A particle in a polyomino of 13 squares

· A B C ·
D E F G H
I J K L M

A to M are unit squares. Bound the lowest eigenvalue λ of the continuum −∇² in the lettered region, with ψ = 0 on its walls. Where is the coarse lower bound's slack?

Bounds are rounded outwards (lower ones down, upper ones up). Gaps come from the printed bounds.

Enlarging the region lowers λ, so the enclosing 5×3 box gives λ ≥ π²(1/25 + 1/9) ≥ 1.491. Rounding it into a disc of the same area 13 also lowers it (Faber–Krahn), so λ ≥ 2.4048²π/13 ≥ 1.397. Along a wall-to-wall chord of length ℓ, the kinetic energy is at least π²/ℓ² per unit probability. Summed over the axis-parallel chords through a point, 1/ℓ² is 1/25 + 1/9 = 34/225 in E, F, G, J, K and L; 1/9 + 1/9 = 2/9 in A, B and C; 1/25 + 1/4 = 29/100 in D, H, I and M. So λ ≥ 34π²/225 ≥ 1.491.

The inscribed 3×3 rectangle ABCEFGJKL gives λ ≤ 2π²/9 ≤ 2.194. A better trial state mixes the normalized ground states of two rectangles, each extended by zero: u₁ on ABCEFGJKL (3×3, level 2.194) and u₂ on DEFGHIJKLM (5×2, level 2.863). Where they overlap, (∫uᵢuⱼ, ∫∇uᵢ·∇uⱼ) is (0.733, 1.10) for u₁u₂. These are rounded to the safe side, and ψ = 2u₁ + u₂ has ∫ψ² ≥ 7.932 and ∫|∇ψ|² ≤ 16.039, so λ ≤ 2.023.

Hersch's method gives each shared edge its own number p, and adds p∫ψ² over that edge to the energy on one side and −p∫ψ² on the other, which changes nothing in total. Each square then separates into intervals with these Robin coefficients at their ends (∞ at walls), and λ is at least the lowest square's level. The table gives each interval's two coefficients and its ground state, with rounded constants and coordinates measured within the square, and adds up the exact levels, each rounded down.

square | x ends: ground state | y ends: ground state | level ≥
A | (∞, −0.38): sin(1.28x) | (−0.97, ∞): sin(0.299(1−y)) | 1.645 + 0.089 = 1.734
B | (0.38, 0.38): cos(0.845x − 0.42) | (−0.64, ∞): sin(1.00(1−y)) | 0.714 + 1.005 = 1.719
C | (−0.38, ∞): sin(1.28(1−x)) | (−0.97, ∞): sin(0.299(1−y)) | 1.645 + 0.089 = 1.734
D | (∞, −1.48): sinh(1.26x) | (0.46, ∞): sin(1.82(1−y)) | −1.586 + 3.307 = 1.721
E | (1.48, −0.34): sin(0.676x + 0.43) | (0.49, 0.97): cos(1.12y − 0.41) | 0.457 + 1.262 = 1.719
F | (0.34, 0.34): cos(0.802x − 0.40) | (0.55, 0.64): cos(1.04y − 0.49) | 0.643 + 1.079 = 1.722
G | (−0.34, 1.48): sin(0.676(1−x) + 0.43) | (0.49, 0.97): cos(1.12y − 0.41) | 0.457 + 1.262 = 1.719
H | (−1.48, ∞): sinh(1.26(1−x)) | (0.46, ∞): sin(1.82(1−y)) | −1.586 + 3.307 = 1.721
I | (∞, −0.91): sin(0.515x) | (∞, −0.46): sin(1.21y) | 0.265 + 1.455 = 1.720
J | (0.91, −0.26): sin(0.582x + 0.57) | (∞, −0.49): sin(1.18y) | 0.338 + 1.382 = 1.720
K | (0.26, 0.26): cos(0.706x − 0.35) | (∞, −0.55): sin(1.11y) | 0.498 + 1.234 = 1.732
L | (−0.26, 0.91): sin(0.582(1−x) + 0.57) | (∞, −0.49): sin(1.18y) | 0.338 + 1.382 = 1.720
M | (−0.91, ∞): sin(0.515(1−x)) | (∞, −0.46): sin(1.21y) | 0.265 + 1.455 = 1.720

Hence λ ≥ 1.719, set by B, E and G. Subdividing tightens this. Each row below uses the optimal p on its grid for the lower bound, and Rayleigh–Ritz with piecewise biquadratic functions for the upper one. Graded parts grow as 1:3:5:… from both ends.

parts per side | numbers p | functions | lower | upper | gap/upper | time
1 | 18 | 37 | 1.723 | 1.798 | 4.2% | 8 ms
2 equal | 88 | 177 | 1.750 | 1.789 | 2.2% | 20 ms
4 equal | 384 | 769 | 1.767 | 1.786 | 1.1% | 50 ms
8 equal | 1600 | 3201 | 1.7763 | 1.7842 | 0.44% | 0.2 s
8 graded | 1600 | 3201 | 1.7793 | 1.7835 | 0.24% | 0.2 s
16 graded | 6528 | 13057 | 1.7821 | 1.7834 | 0.073% | 1.0 s

The certificate's 1.719 closes 78% of the gap between the chords' 1.491 and the upper bound 1.7834.

With undivided squares, the best p makes all 13 levels equal, and their Lagrange multipliers act as probabilities. On the best trial state the 13 inequalities have a total slack of 1.7834 − 1.723 ≈ 0.060. The shares, uncertified, are:

square | multiplier | trial probability | slack
F | 28.0% | 29.2% | 1.2%
E, G (each) | 15.2% | 14.7% | 37.1%
K | 9.5% | 10.3% | <0.1%
B | 8.7% | 8.4% | 0.6%
J, L (each) | 5.9% | 6.0% | 0.9%
A, C (each) | 3.3% | 3.1% | 5.2%
D, H (each) | 1.5% | 1.3% | 5.5%
I, M (each) | 1.0% | 0.9% | 0.4%
sum as rounded | 100.0% | 99.9% | 100.0%